Effective mass along ∇z from the ground state's density, in a hexagonal lattice with space group P3c1

In the infinite continuum, H = −∇² + (∇²√ρ)/√ρ has ground state √ρ, where

ρ = 1 − 0.2 C₁ + 0.15 C₂
C₁ = sin(x + 2z) − sin(y − 2z) − sin(x − y − 2z)
C₂ = [sin(2x − y) − sin(x − 2y) − sin(x + y)] sin z

The coordinates are the phases of the reciprocal basis vectors, in which ∇² = ∂x² + ∂x∂y + ∂y² + 0.25∂z². For small k along ∇z the lowest band is φ|k|². Bound φ = m/m*, which is also a mean-field condensate's superfluid fraction at this density.

Bounds are rounded outwards (lower ones down, upper ones up). Percentages come from the printed numbers.

For periodic u, the state √ρ exp(iκ(z + u)) has energy κ²J, where J = ⟨ρ|∇(z + u)|²⟩ is a mean over the cell. The best u is exact to order κ², so φ = min J/0.25. Subdividing the cell proves 0.39 ≤ ρ ≤ 1.61, so φ ≥ 0.39. By Cauchy–Schwarz, any conserved current also gives a lower bound. A uniform one gives φ ≥ 1/⟨1/ρ⟩ ≥ 0.91, and straight streamlines (Leggett) the mean of each line's harmonic mean, φ ≥ 0.91. At fixed z, ρ averages to 1, so no u(z) improves on φ ≤ 1.

Any u has a residual r = ∇·ρ∇(z + u), and correcting it would lower J by exactly ⟨r (−∇·ρ∇)⁻¹ r⟩. Replacing ρ there by its extremes puts the minimum between J − R/0.39 and J − R/1.61, where R = ⟨r (−∇²)⁻¹ r⟩. These eleven waves are needed, with −∇²f = tf:

wave | t | mean square
f₁ = cos(x + 2z) + cos(y − 2z) + cos(x − y − 2z) | 2 | 3/2
f₂ = [sin(2x − y) − sin(x − 2y) − sin(x + y)] cos z | 3.25 | 3/4
f₃ = sin 2z | 1 | 1/2
f₄ = [cos(2x − y) + cos(x − 2y) + cos(x + y)] sin 2z | 4 | 3/4
f₅ = sin(x − 4z) − sin(y + 4z) − sin(x − y + 4z) | 5 | 3/2
f₆ = cos(3x − 2y − z) − cos(3x − y + z) − cos(2x − 3y − z) + cos(2x + y + z) + cos(x − 3y + z) − cos(x + 2y − z) | 7.25 | 3
f₇ = sin(2x + 4z) − sin(2y − 4z) − sin(2x − 2y − 4z) | 8 | 3/2
f₈ = cos(3x − 2y − 3z) − cos(3x − y + 3z) − cos(2x − 3y − 3z) + cos(2x + y + 3z) + cos(x − 3y + 3z) − cos(x + 2y − 3z) | 9.25 | 3
f₉ = sin(3x + 2z) − sin(3y − 2z) − sin(3x − 3y − 2z) | 10 | 3/2
f₁₀ = sin(3x − 2z) − sin(3y + 2z) − sin(3x − 3y + 2z) | 10 | 3/2
f₁₁ = [cos(4x − 2y) + cos(2x − 4y) + cos(2x + 2y)] sin 2z | 13 | 3/4

∇z·∇C₁ = 0.5 f₁ and ∇z·∇C₂ = 0.25 f₂. So u = 0 has r = −0.1 f₁ + 0.0375 f₂ and R = 0.1²×(3/2)/2 + 0.0375²×(3/4)/3.25 ≈ 0.007825, giving 0.919 ≤ φ ≤ 0.981. Next vary u in f₁ and f₂.

−∇·(C₁∇f₁) = −(5/2) f₅ + 2 f₇
−∇·(C₂∇f₁) = −(3/4) f₆ + f₈
−∇·(C₁∇f₂) = (17/16) f₆ + (21/16) f₈
−∇·(C₂∇f₂) = (3/8) f₃ − f₄ + (5/4) f₉ − (5/4) f₁₀ − (13/8) f₁₁

With coefficients c₁ and c₂, J = 0.25 + 0.3 c₁ − 0.05625 c₂ + 3 c₁² + 2.4375 c₂². Near its minimum, u = −0.05 f₁ + 0.012 f₂ has J ≈ 0.24218 and
r = −0.0015 f₂ − 0.000675 f₃ + 0.0018 f₄ + 0.025 f₅ − 0.003075 f₆ − 0.02 f₇ + 0.01065 f₈ − 0.00225 f₉ + 0.00225 f₁₀ + 0.002925 f₁₁.
Then R ≈ 0.000307 (its largest parts being 61% from f₅, 24% from f₇ and 12% from f₈), so 0.9655 ≤ φ ≤ 0.9680. The best u has the symmetry of ∇z·∇ρ, and all such waves up to a cutoff give:

symmetrized waves in u | J/0.25 ≤ | φ ≥ | φ ≤ | width/(1 − φ) | time
11 with t ≤ 3.25 | 0.9688 | 0.9655 | 0.9680 | 7.7% | 1 ms
27 with t ≤ 5.25 | 0.9680 | 0.9665 | 0.9676 | 3.4% | 1 ms
61 with t ≤ 10 | 0.96741 | 0.96725 | 0.96737 | 0.37% | 2 ms
146 with t ≤ 19.25 | 0.9673414 | 0.9673301 | 0.9673387 | 0.026% | 3 ms
325 with t ≤ 33.25 | 0.96733647 | 0.96733600 | 0.96733636 | 0.0011% | 9 ms

So 1.03376657 ≤ m*/m ≤ 1.03376697. Second order in ρ − 1 gives 1 − 0.007825/0.25, which is provably too high, by about 4.2% of 1 − φ. Along ∇x, φ lies in [0.9762, 0.9764], so that direction is lighter.

Changing the modulation gives:

ρ | second order | certified φ
1 − 0.1 C₁ + 0.075 C₂ | 0.9922 | [0.9920, 0.9921]
1 + 0.15 C₂ | 0.9987 | [0.9986, 0.9987]
1 − 0.2 C₁ | 0.9700 | [0.9688, 0.9689]